Weighted clusters for the mixed-field Ising antiferromagnet on the frustrated bilayer J₁–J₂ square lattice, J = (1, 1, 1, 1, 1), g = 4, h = 6

Spins 1/2 with Pauli matrices X, Y, Z sit on the infinite frustrated bilayer J₁–J₂ square lattice. Its 2D cell has two sites (A1, A2), and A1(1,0) is A1 shifted by (1,0) cells. Each cell's 17 bonds form five symmetry classes:
class 1, J₁ = 1: A1–A1(1,0), A1–A1(0,1), A2–A2(1,0), A2–A2(0,1) (in a layer, making separate nets)
class 2, J₂ = 1: A1–A1(1,1), A1–A1(1,−1), A2–A2(1,1), A2–A2(1,−1) (in a layer, making separate nets)
class 3, J₃ = 1: A1–A2 (rungs, making dimers)
class 4, J₄ = 1: A1–A2(1,0), A1–A2(−1,0), A1–A2(0,1), A1–A2(0,−1) (diagonals between the layers, making separate nets)
class 5, J₅ = 1: A1–A2(1,1), A1–A2(1,−1), A1–A2(−1,1), A1–A2(−1,−1) (diagonals between the layers, making separate nets)
H = Σ J ZᵢZⱼ − h Σ Xᵢ − g Σ Zᵢ counts each bond once, with g = 4 and h = 6. Bound the ground-state energy per site, e.

Bounds are rounded outwards (lower ones down, upper ones up). Unless stated otherwise, gaps and percentages come from the printed numbers.

Let z₁, z₂, z₃, z₄, z₅ be the means of ⟨ZZ⟩ over each class, x that of ⟨X⟩ over the sites and m that of ⟨Z⟩ over the sites. Then e = 2z₁ + 2z₂ + 0.5 z₃ + 2z₄ + 2z₅ − 6x − 4m. A site's X term anticommutes with its half of its bonds plus its Z term, of norm 12.5. Their squares add, so e ≥ −√(6² + 12.5²) ≥ −13.8655.

Any state bounds e from above. These repeat a unit along the given cell vectors, perhaps with commuting or disjoint gates on top, so that interval arithmetic can evaluate them on the infinite lattice.
optimized unit | repeated by | e ≤
four unentangled spins | (1,0) (0,2) | −6.3805
four spins with 34 commuting gates exp(−iθSᶻSᶻ), one a bond, in local axes | (1,0) (0,2) | −6.5508
one 16-site cluster | (2,2) (2,−2) | −6.4805
one 16-site cluster joined by four 4-site gates | (2,2) (2,−2) | −6.5222

For Anderson's cluster bound, spread one cell's total couplings, 4 for z₁, 4 for z₂, 1 for z₃, 4 for z₄, 4 for z₅, −12 for x and −8 for m, over the matching terms in a cluster, to make an operator W. Averaged over its symmetry copies, ⟨W⟩ = 2e in the ground state, so e ≥ λ/2 for its lowest eigenvalue λ. The weights can be tuned, and other terms added with weights that cancel over equivalent places, since neither changes that average. These are five of 36 clusters tried with tuned weights, each the best trade-off of bound and simplicity in its size range, except IV, picked as a weaker contrast:
I, a 6-site simplex: A1, A2, A1(1,0), A2(1,0), A2(0,−1), A1(1,−1)
II, a 7-site simplex with one of its 25 neighbours: A1, A2, A1(1,0), A1(0,−1), A2(1,0), A2(0,−1), A1(1,−1), A1(2,−2)
III, a 6-site simplex with four of its 24 neighbours: A1, A2, A1(1,0), A1(0,−1), A2(1,0), A2(0,−1), A1(1,−1), A2(1,−1), A1(−1,1), A2(−1,1)
IV, a class-3 bond with eight of its 16 neighbours: A1, A2, A1(1,0), A1(−1,0), A1(0,1), A1(0,−1), A2(1,0), A2(−1,0), A2(0,1), A2(0,−1)
V, a tetrahedron with eight of its 20 neighbours: A1, A2, A1(1,0), A2(1,0), A1(0,1), A1(0,−1), A2(0,1), A2(0,−1), A1(1,1), A1(1,−1), A2(1,1), A2(1,−1)

The table has certified lower bounds on e, with the number of free weights in brackets. The gap is from a row's best bound to the best trial state's energy, relative to that energy's magnitude, 6.5508.
cluster | sites | bonds by class | equal weights | tuned weights | added pair terms | added three-site terms | gap | seconds
I | 6 | 4+2+2+5+2 | −7.3027 | −7.0532 (8) | −7.0116 (26) | −7.0078 (104) | 7.0% | 0.6
II | 8 | 6+4+3+6+3 | −7.2340 | −6.9421 (19) | −6.9106 (62) | not run | 5.5% | 3
III | 10 | 8+6+5+8+6 | −7.2343 | −6.8610 (15) | −6.8153 (54) | not run | 4.0% | 3
IV | 10 | 8+8+5+8+8 | −7.0004 | −6.9553 (3) | −6.9486 (8) | −6.9473 (22) | 6.1% | 0.9
V | 12 | 14+8+6+14+8 | −7.3659 | −6.8132 (7) | −6.7658 (26) | not run | 3.3% | 2
On V, tuned weights close 68% of the gap from −7.3659 and added pair terms 5.8%. The 8 sites of II beat the 10 of IV by 0.0367.

Number the sites of IV from 1 to 10. Each row's terms share its weight evenly.
for | terms | equal weight | mean in a ground state of that W | tuned weight
z₁ | 1–3, 1–4, 1–5, 1–6, 2–7, 2–8, 2–9, 2–10 | 4 | −0.073 | 4
z₂ | 3–5, 3–6, 4–5, 4–6, 7–9, 7–10, 8–9, 8–10 | 4 | −0.278 | 4
z₃ | 1–2 | 0.2 | 0.110 | 0.4
z₃ | 3–7, 4–8, 5–9, 6–10 | 0.8 | 0.290 | 0.6
z₄ | 1–7, 1–8, 1–9, 1–10, 2–3, 2–4, 2–5, 2–6 | 4 | −0.073 | 4
z₅ | 3–9, 3–10, 4–9, 4–10, 5–7, 5–8, 6–7, 6–8 | 4 | −0.278 | 4
x | 1, 2 | −2.4 | 0.940 | −0.3
x | 3, 4, 5, 6, 7, 8, 9, 10 | −9.6 | 0.835 | −11.7
m | 1, 2 | −1.6 | 0.095 | −1.5
m | 3, 4, 5, 6, 7, 8, 9, 10 | −6.4 | 0.160 | −6.5
Equal weights let x be 0.835 on site 3 but 0.940 on the equivalent site 1. Tuning gives these two terms the weights −1.5 and −0.15, and both means become 0.882 in a mixture of the tuned W's lowest states. With these rounded weights, interval Cholesky factorization proves W ≥ −13.9146, so e ≥ −6.9573. The table's −6.9553 comes from a separate certificate, with the weights tuned to seven decimals.

That optimum still tells apart operators that the lattice makes equivalent. Added terms equalize the sets (a) and (b) in turn, each the best of up to four tried, using two of the five further free weights.
set | added terms | mean just before its turn | weight
(a) | X₁Z₃, X₁Z₄, X₁Z₅, X₁Z₆, X₂Z₇, X₂Z₈, X₂Z₉, X₂Z₁₀ | 0.150 | 1.498
(a) | Z₁X₃, Z₁X₄, Z₁X₅, Z₁X₆, Z₂X₇, Z₂X₈, Z₂X₉, Z₂X₁₀ | 0.139 | −1.498
(b) | X₁Z₂, Z₁X₂ | 0.135 | 0.537
(b) | X₃Z₇, X₄Z₈, X₅Z₉, X₆Z₁₀, Z₃X₇, Z₄X₈, Z₅X₉, Z₆X₁₀ | 0.114 | −0.537
The ten earlier weights are now 4, 4, 0.457, 0.543, 4, 4, −0.741, −11.259, −0.776, −7.224. With this rounding, W ≥ −13.9016, so e ≥ −6.9508, a gain of 0.0065. With unrounded weights, the two steps bring 40% and 60% of the gain. The table's −6.9486 comes from a separate certificate, with all eight free weights tuned to seven decimals.

The best lower bound is the table's entry for V with added pair terms, whose certificate isn't printed. So −6.7658 ≤ e ≤ −6.5508, which is 0.1703 to 0.3853 below the unentangled state's −6.3805.
uncertified mean | optimum of cluster V | best trial state | difference × coefficient in e
z₁ | 0.0030 | −0.0053 | −0.0166
z₂ | −0.2106 | −0.0227 | 0.3758
z₃ | 0.1691 | 0.0222 | −0.0735
z₄ | 0.0034 | −0.0053 | −0.0174
z₅ | −0.2103 | −0.0227 | 0.3752
x | 0.9012 | 0.9639 | −0.3762
m | 0.1535 | 0.1667 | −0.0528
The last column adds up to 0.2145, which differs from cluster V's gap of 0.2150 owing to rounding.

Retuning cluster III, without added terms, at other values of g gives these bounds, beside some of its uncertified means:
g | e ≥ | m
1 | −6.5724 | 0.04
2 | −6.6300 | 0.08
3 | −6.7261 | 0.12
5 | −7.0347 | 0.19
6 | −7.2476 | 0.23
8 | −7.7916 | 0.31
Used as a trial state at another g, the original ground state has energy e + (−m)(g − 4), which can't be below that row's bound. Since e ≤ −6.5508, g = 8 gives m ≤ (−7.7916 + 6.5508)/(−4) ≤ 0.311 and g = 1 gives m ≥ (−6.5724 + 6.5508)/3 ≥ −0.008.